Rotating before bounding: the transverse-field Ising model on a square

Each site has a spin ½ with Pauli matrices X, Y, Z, and a string is a product of these. Enclose the lowest eigenvalue E₀ of
  H = 4Z₁Z₂ + 4Z₁Z₄ + 2Z₂Z₃ + 2Z₃Z₄ − 5X₁ − 4X₂ − 2X₃ − 4X₄

Bounds, including intermediate ones, are rounded outwards (lower ones down, upper ones up). Percentages come from the rounded numbers as printed.

A sum Σ aP of mutually anticommuting strings squares to Σ a², so it is at least −√(Σ a²). Splitting the terms into such groups,
  −5X₁ + 4Z₁Z₂ ≥ −√(25 + 16) = −√41
  −4X₂ + 2Z₂Z₃ ≥ −√(16 + 4) = −2√5
  −2X₃ + 2Z₃Z₄ ≥ −√(4 + 4) = −2√2
  −4X₄ + 4Z₁Z₄ ≥ −√(16 + 16) = −4√2
and E₀ ≥ −6√2 − 2√5 − √41 ≥ −19.3606.

A unitary U = exp(iθG/2) keeps the spectrum but changes this bound, so G and θ can be chosen to improve it. A string P that anticommutes with G becomes U†PU = cP + i·sPG, where c = cos θ and s = sin θ. G = Z₁Y₂ with c = 0.6, s = −0.8 sends
  4Z₁Z₂ → 2.4Z₁Z₂ − 3.2X₂, 2Z₂Z₃ → 1.2Z₂Z₃ − 1.6Z₁X₂Z₃, −5X₁ → −3X₁ + 4Y₁Y₂, −4X₂ → −2.4X₂ − 3.2Z₁Z₂
and gives H′ = −0.8Z₁Z₂ − 5.6X₂ + 4Z₁Z₄ + 1.2Z₂Z₃ − 1.6Z₁X₂Z₃ + 2Z₃Z₄ − 3X₁ + 4Y₁Y₂ − 2X₃ − 4X₄.
G = Y₁Z₄ with c = 0.96, s = 0.28 sends
  −0.8Z₁Z₂ → −0.768Z₁Z₂ − 0.224X₁Z₂Z₄, 4Z₁Z₄ → 3.84Z₁Z₄ + 1.12X₁, −1.6Z₁X₂Z₃ → −1.536Z₁X₂Z₃ − 0.448X₁X₂Z₃Z₄, −3X₁ → −2.88X₁ + 0.84Z₁Z₄, −4X₄ → −3.84X₄ − 1.12Y₁Y₄
and gives H″ = −0.768Z₁Z₂ − 0.224X₁Z₂Z₄ − 5.6X₂ + 4.68Z₁Z₄ − 1.76X₁ + 1.2Z₂Z₃ − 1.536Z₁X₂Z₃ − 0.448X₁X₂Z₃Z₄ + 2Z₃Z₄ + 4Y₁Y₂ − 2X₃ − 3.84X₄ − 1.12Y₁Y₄.
G = X₁Y₂Z₄ with c = 0.6, s = 0.8 sends
  −0.224X₁Z₂Z₄ → −0.1344X₁Z₂Z₄ − 0.1792X₂, −5.6X₂ → −3.36X₂ + 4.48X₁Z₂Z₄, 4.68Z₁Z₄ → 2.808Z₁Z₄ − 3.744Y₁Y₂, 1.2Z₂Z₃ → 0.72Z₂Z₃ + 0.96X₁X₂Z₃Z₄, −0.448X₁X₂Z₃Z₄ → −0.2688X₁X₂Z₃Z₄ + 0.3584Z₂Z₃, 4Y₁Y₂ → 2.4Y₁Y₂ + 3.2Z₁Z₄, −3.84X₄ → −2.304X₄ − 3.072X₁Y₂Y₄
and gives H‴ = −0.768Z₁Z₂ + 4.3456X₁Z₂Z₄ − 3.5392X₂ + 6.008Z₁Z₄ − 1.344Y₁Y₂ − 1.76X₁ + 1.0784Z₂Z₃ + 0.6912X₁X₂Z₃Z₄ − 1.536Z₁X₂Z₃ + 2Z₃Z₄ − 2X₃ − 2.304X₄ − 3.072X₁Y₂Y₄ − 1.12Y₁Y₄.

Grouping again,
  −1.76X₁ − 0.768Z₁Z₂ − 1.536Z₁X₂Z₃ − 1.12Y₁Y₄ ≥ −2.703
  −3.5392X₂ − 1.344Y₁Y₂ + 1.0784Z₂Z₃ − 3.072X₁Y₂Y₄ ≥ −4.994
  −2X₃ + 2Z₃Z₄ ≥ −2.829
  −2.304X₄ + 6.008Z₁Z₄ + 4.3456X₁Z₂Z₄ + 0.6912X₁X₂Z₃Z₄ ≥ −7.796
so E₀ ≥ −18.322.

For an upper bound, use the original H and start from the state with X₁ = X₂ = X₃ = X₄ = 1. Apply U in turn for
  G = Y₁Z₄, c₁ = 12/13, s₁ = −5/13
  G = Z₁Y₂, c₂ = 12/13, s₂ = −5/13
  G = Z₂Y₃, c₃ = 12/13, s₃ = −5/13
  G = Z₃Y₄, c₄ = 24/25, s₄ = −7/25
Only products of the fixed strings have nonzero means in the starting state, so ⟨Z₁Z₂⟩ = s₂ = −5/13, ⟨Z₁Z₄⟩ = s₁c₄ + c₁s₂s₃s₄ = −4476/10985, ⟨Z₂Z₃⟩ = s₃ = −5/13, ⟨Z₃Z₄⟩ = s₁s₂s₃c₄ + c₁s₄ = −17196/54925, ⟨X₁⟩ = c₁c₂ = 144/169, ⟨X₂⟩ = c₂c₃ = 144/169, ⟨X₃⟩ = c₃c₄ = 288/325, ⟨X₄⟩ = c₁c₄ − s₁s₂s₃s₄ = 47797/54925. This gives ⟨H⟩ = 4·(−5/13) + 4·(−4476/10985) + 2·(−5/13) + 2·(−17196/54925) − 5·(144/169) − 4·(144/169) − 2·(288/325) − 4·(47797/54925) ≤ −17.4855.

Hence −18.322 ≤ E₀ ≤ −17.4855, a gap of 4.8% of the trial energy's depth below the spectrum's mean (at 0). Numerically (uncertified) E₀ ≈ −17.8434, so the lower bound has 57% of the slack.